The one-dimensional soft-Coulomb model of [He–H–He]⁺

Four electrons on a continuous line repel by w(r) = 1/√(r² + 1), in atomic units. Fixed nuclei of charges 2, 1 and 2 at x = −3, 0 and 3 attract each with v(x) = −2/√((x + 3)² + 1) − 1/√(x² + 1) − 2/√((x − 3)² + 1). E is the lowest triplet. Nuclear repulsion is not included.

Bounds, including those on v and orbital energies, are rounded outwards (lower ones down, upper ones up). Gaps come from the printed numbers.

Cutting the line at ±12 with Neumann conditions can only lower E, and v ≥ −0.437 outside. With one, two, three or four electrons out there, their repulsion dropped and the rest bounded as below, the energy is at least −5.573 − 0.437 = −6.010, −4.198 − 2 × 0.437 = −5.072, −2.234 − 3 × 0.437 = −3.545 or −4 × 0.437 = −1.748. So a lower bound for |x| < 12 holds on the whole line, up to −6.010.

At the nuclei, v(0) = −2/√10 − 1 − 2/√10 = −2.265 and v(3) = −2/√37 − 1/√10 − 2 = −2.645. Inside the cuts, orbitals 1 to 5 have energies of at least −2.234, −2.174, −1.861, −1.455, −1.171. Dropping w gives E ≥ −2 × 2.234 − 2.174 − 1.861 = −8.503.

A preliminary trial state gives E ≤ −6.33. Bazley's inequality w ≥ P[P(w + c)⁻¹P]⁻¹P − c holds for any projection P and shift c > 0. If P keeps the orbital products with energy under the cutoff −6.33 + 6c, all others stay at or above −6.33, and a finite matrix gives the bound. Projected singly, the pairs in the orbitals (1,1,2,3), even or odd under exchange, would trade means for harmonic means:
pair | number | ⟨w⟩ | 1/⟨1/(w + 0.02)⟩ − 0.02
(1,1) even | 1 | 0.469 | 0.332
(1,2) odd | 1.5 | 0.456 − 0.229 ≈ 0.227 | 0.205
(1,2) even | 0.5 | 0.456 + 0.229 ≈ 0.685 | 0.589
(1,3) odd | 1.5 | 0.456 − 0.105 ≈ 0.351 | 0.308
(1,3) even | 0.5 | 0.456 + 0.105 ≈ 0.561 | 0.373
(2,3) odd | 1 | 0.412 − 0.077 ≈ 0.335 | 0.264
First order is about −8.503 + 0.469 + 1.5 × 0.227 + 0.5 × 0.685 + 1.5 × 0.351 + 0.5 × 0.561 + 0.335 ≈ −6.209. The cutoff −6.21 keeps 155 triplets and gives −6.353. The best trial state's main configurations in the first eight orbitals have these uncertified weights.
orbitals | energy | in that matrix's lowest state | in the best trial state
(1,1,2,3) | −2 × 2.234 − 2.174 − 1.861 = −8.503 | 0.8275 | 0.8258
(1,2,2,4) | −2.234 − 2 × 2.174 − 1.455 = −8.037 | 0.0537 | 0.0522
(1,1,2,5) | −2 × 2.234 − 2.174 − 1.171 = −7.813 | 0.0318 | 0.0322
(1,1,3,4) | −2 × 2.234 − 1.861 − 1.455 = −7.784 | 0.0277 | 0.0285
(1,2,3,3) | −2.234 − 2.174 − 2 × 1.861 = −8.130 | 0.0297 | 0.0259
(1,2,3,5) | −2.234 − 2.174 − 1.861 − 1.171 = −7.440 | 0.0149 | 0.0164
(2,2,3,4) | −2 × 2.174 − 1.861 − 1.455 = −7.664 | 0.0032 | 0.0030
all others | – | 0.0115 | 0.0160

Rayleigh–Ritz with walls at ±12 gives upper bounds, and gaps are relative to w's effect, 2.16.
c | cutoff | Neumann states | lower | upper | gap | time
0.02 | −6.21 | 155 | −6.353 | −6.334 | 0.88% | 0.23 s
0.15 | −5.43 | 429 | −6.3445 | −6.3373 | 0.33% | 0.37 s
0.3 | −4.53 | 1117 | −6.3411 | −6.3381 | 0.14% | 1.3 s
So −6.3411 ≤ E ≤ −6.3381. The trial state has ⟨Σw⟩ ≈ 2.04 and largest natural occupations 1.924, 1.051, 0.945, 0.069, with 1.48, 1.04 and 1.48 electrons nearest to x = −3, 0 and 3.

Moving the three nuclei gives:
spacings | nuclear repulsion | that plus E
2, 2 | 4w(2) + 4w(4) = 2.7590 | [−4.3440, −4.3378]
2.5, 2.5 | 4w(2.5) + 4w(5) = 2.2700 | [−4.4032, −4.3977]
3, 3 | 4w(3) + 4w(6) = 1.92251 | [−4.4186, −4.4155]
3.5, 3.5 | 4w(3.5) + 4w(7) = 1.6646 | [−4.4240, −4.4168]
4.5, 4.5 | 4w(4.5) + 4w(9) = 1.3094 | [−4.4164, −4.4086]
So along this path the total has a local minimum between (2.5, 2.5) and (4.5, 4.5).